Testing second-order perturbation theory for a Coulomb-plus-quadratic potential in three dimensions

(a) A particle in three dimensions has H = −∇² + V with V = r²/3 − 16/r (ħ²/2m = 1). E₀ is its lowest energy with angular momentum ℓ = 3. Let C be the energy through second order in P = r²/3. First order is too high and the second-order term is negative, which suggests E₀ ≥ C. Prove or refute this.
(b) As in (a), with V = r²/2 − 16/r and P = r²/2.
(c) As in (a), with V = r² − 16/r and P = r².

Bounds are rounded outwards (lower ones down, upper ones up), and in the proof C is rounded towards E₀. Gaps and percentages come from the rounded numbers as printed.

(a) Writing ψ = r³Yf(r), with Y a spherical harmonic, makes f a radial function in 9 dimensions, with ∇²f = f″ + 8f′/r and weight r⁸.

Without P the state is φ = e^(−2r), at energy −4. Averaging over the normalized φ², ⟨rⁿ⁺¹⟩/⟨rⁿ⟩ = (n + 9)/4, so ⟨r²⟩ = 45/8, ⟨r³⟩ = 495/32, ⟨r⁴⟩ = 1485/32 and ⟨r⁵⟩ = 19305/128. Then the first order is ⟨r²/3⟩ = 15/8. The correction gφ solves −∇²g + 4g′ = 15/8 − r²/3, and matching powers gives g = −r³/36 − 5r²/48. The second order is
  ⟨g(P − 15/8)⟩ = ⟨−r⁵/108 − 5r⁴/144 + 5r³/96 + 25r²/128⟩ = −715/512 − 825/512 + 825/1024 + 1125/1024 = −565/512
so C = −4 + 15/8 − 565/512 = −1653/512 < −3.228.

For real W(r), integrating ‖f′ + Wf‖² by parts gives H = A†A + U, with A = d/dr + W and U = V + div W − W², where div W = W′ + 8W/r (it is enough to treat f that vanish near r = 0). As A†A ≥ 0, E₀ ≥ inf U, and a number lies under U if the difference can be written with no negative term. With W = a, U = r²/3 − a² + (8a − 16)/r, and inf U is largest near a = 2.39. For W = 5/2,
  div W = 20/r and W² = 25/4
  U = r²/3 − 25/4 + 4/r
  r(U + 3) = r³/3 − 13r/4 + 4 = (1/3)r(r − 3/2)² + (r − 2)² ≥ 0
so E₀ ≥ −3. That exceeds C, so the claim is true here.

Upper bound. The mean energy of any trial state is at least E₀. Take f = φ = r^(4/5) e^(−3r), so that f′/φ = 4/(5r) − 3. Averaging over the normalized φ², ⟨rⁿ⁺¹⟩/⟨rⁿ⟩ = (5n + 53)/30, so ⟨1/r²⟩ = 75/172, ⟨1/r⟩ = 5/8 and ⟨r²⟩ = 1537/450. Then
  kinetic = ⟨9 − 24/(5r) + 16/(25r²)⟩ = 9 − 3 + 12/43 = 270/43
  potential = ⟨r²/3 − 16/r⟩ = 1537/1350 − 10 = −11963/1350
and E₀ ≤ 270/43 − 11963/1350 < −2.582.

So −3.000 ≤ E₀ ≤ −2.582, a gap of 6.9% of the kinetic energy (6.08). Numerically (uncertified) E₀ ≈ −2.5931. On the same scale the lower bound misses it by 6.7%, and the upper by 0.18%. C ≈ −3.2285 lies below the numerical E₀ by 10% of that scale.

(b) Without P the state is φ = e^(−2r), at energy −4. Averaging over the normalized φ², ⟨rⁿ⁺¹⟩/⟨rⁿ⟩ = (n + 9)/4, so ⟨r²⟩ = 45/8, ⟨r³⟩ = 495/32, ⟨r⁴⟩ = 1485/32 and ⟨r⁵⟩ = 19305/128. Then the first order is ⟨r²/2⟩ = 45/16. The correction gφ solves −∇²g + 4g′ = 45/16 − r²/2, and matching powers gives g = −r³/24 − 5r²/32. The second order is
  ⟨g(P − 45/16)⟩ = ⟨−r⁵/48 − 5r⁴/64 + 15r³/128 + 225r²/512⟩ = −6435/2048 − 7425/2048 + 7425/4096 + 10125/4096 = −5085/2048
so C = −4 + 45/16 − 5085/2048 = −7517/2048 < −3.670.

With W = a, U = r²/2 − a² + (8a − 16)/r, and inf U is largest near a = 2.51. For W = 5/2,
  div W = 20/r and W² = 25/4
  U = r²/2 − 25/4 + 4/r
  r(U + 5/2) = r³/2 − 15r/4 + 4 = (r − 3/2)²(r/2 + 15/16) + (9/16)(r − 11/6)² ≥ 0
so E₀ ≥ −5/2 = −2.5. That exceeds C, so the claim is true here.

Upper bound. Take f = φ = r e^(−13r/4), so that f′/φ = 1/r − 13/4. Averaging over the normalized φ², ⟨rⁿ⁺¹⟩/⟨rⁿ⟩ = 2(n + 11)/13, so ⟨1/r²⟩ = 169/360, ⟨1/r⟩ = 13/20 and ⟨r²⟩ = 528/169. Then
  kinetic = ⟨169/16 − 13/(2r) + 1/r²⟩ = 169/16 − 169/40 + 169/360 = 4901/720
  potential = ⟨r²/2 − 16/r⟩ = 264/169 − 52/5 = −7468/845
and E₀ ≤ 4901/720 − 7468/845 < −2.030.

So −2.500 ≤ E₀ ≤ −2.030, a gap of 7.0% of the kinetic energy (6.74). Numerically (uncertified) E₀ ≈ −2.0436. On the same scale the lower bound misses it by 6.8%, and the upper by 0.20%. C ≈ −3.6704 lies below the numerical E₀ by 24% of that scale.

(c) Without P the state is φ = e^(−2r), at energy −4. Averaging over the normalized φ², ⟨rⁿ⁺¹⟩/⟨rⁿ⟩ = (n + 9)/4, so ⟨r²⟩ = 45/8, ⟨r³⟩ = 495/32, ⟨r⁴⟩ = 1485/32 and ⟨r⁵⟩ = 19305/128. Then the first order is ⟨r²⟩ = 45/8. The correction gφ solves −∇²g + 4g′ = 45/8 − r², and matching powers gives g = −r³/12 − 5r²/16. The second order is
  ⟨g(P − 45/8)⟩ = ⟨−r⁵/12 − 5r⁴/16 + 15r³/32 + 225r²/128⟩ = −6435/512 − 7425/512 + 7425/1024 + 10125/1024 = −5085/512
so C = −4 + 45/8 − 5085/512 = −4253/512 < −8.306.

With W = a, U = r² − a² + (8a − 16)/r, and inf U is largest near a = 2.76. For W = 3,
  div W = 24/r and W² = 9
  U = r² − 9 + 8/r
  r(U + 3/2) = r³ − 15r/2 + 8 = r(r − 3/2)² + 3(r − 13/8)² + 5/64 ≥ 0
so E₀ ≥ −3/2 = −1.5. That exceeds C, so the claim is true here.

Upper bound. Take f = φ = r^(3/2) e^(−4r), so that f′/φ = 3/(2r) − 4. Averaging over the normalized φ², ⟨rⁿ⁺¹⟩/⟨rⁿ⟩ = (n + 12)/8, so ⟨1/r²⟩ = 32/55, ⟨1/r⟩ = 8/11 and ⟨r²⟩ = 39/16. Then
  kinetic = ⟨16 − 12/r + 9/(4r²)⟩ = 16 − 96/11 + 72/55 = 472/55
  potential = ⟨r² − 16/r⟩ = 39/16 − 128/11 = −1619/176
and E₀ ≤ 472/55 − 1619/176 = −543/880 < −0.617.

So −1.500 ≤ E₀ ≤ −0.617, a gap of 11% of the kinetic energy (8.24). Numerically (uncertified) E₀ ≈ −0.6474. On the same scale the lower bound misses it by 10%, and the upper by 0.37%. C ≈ −8.3066 lies below the numerical E₀ by 93% of that scale.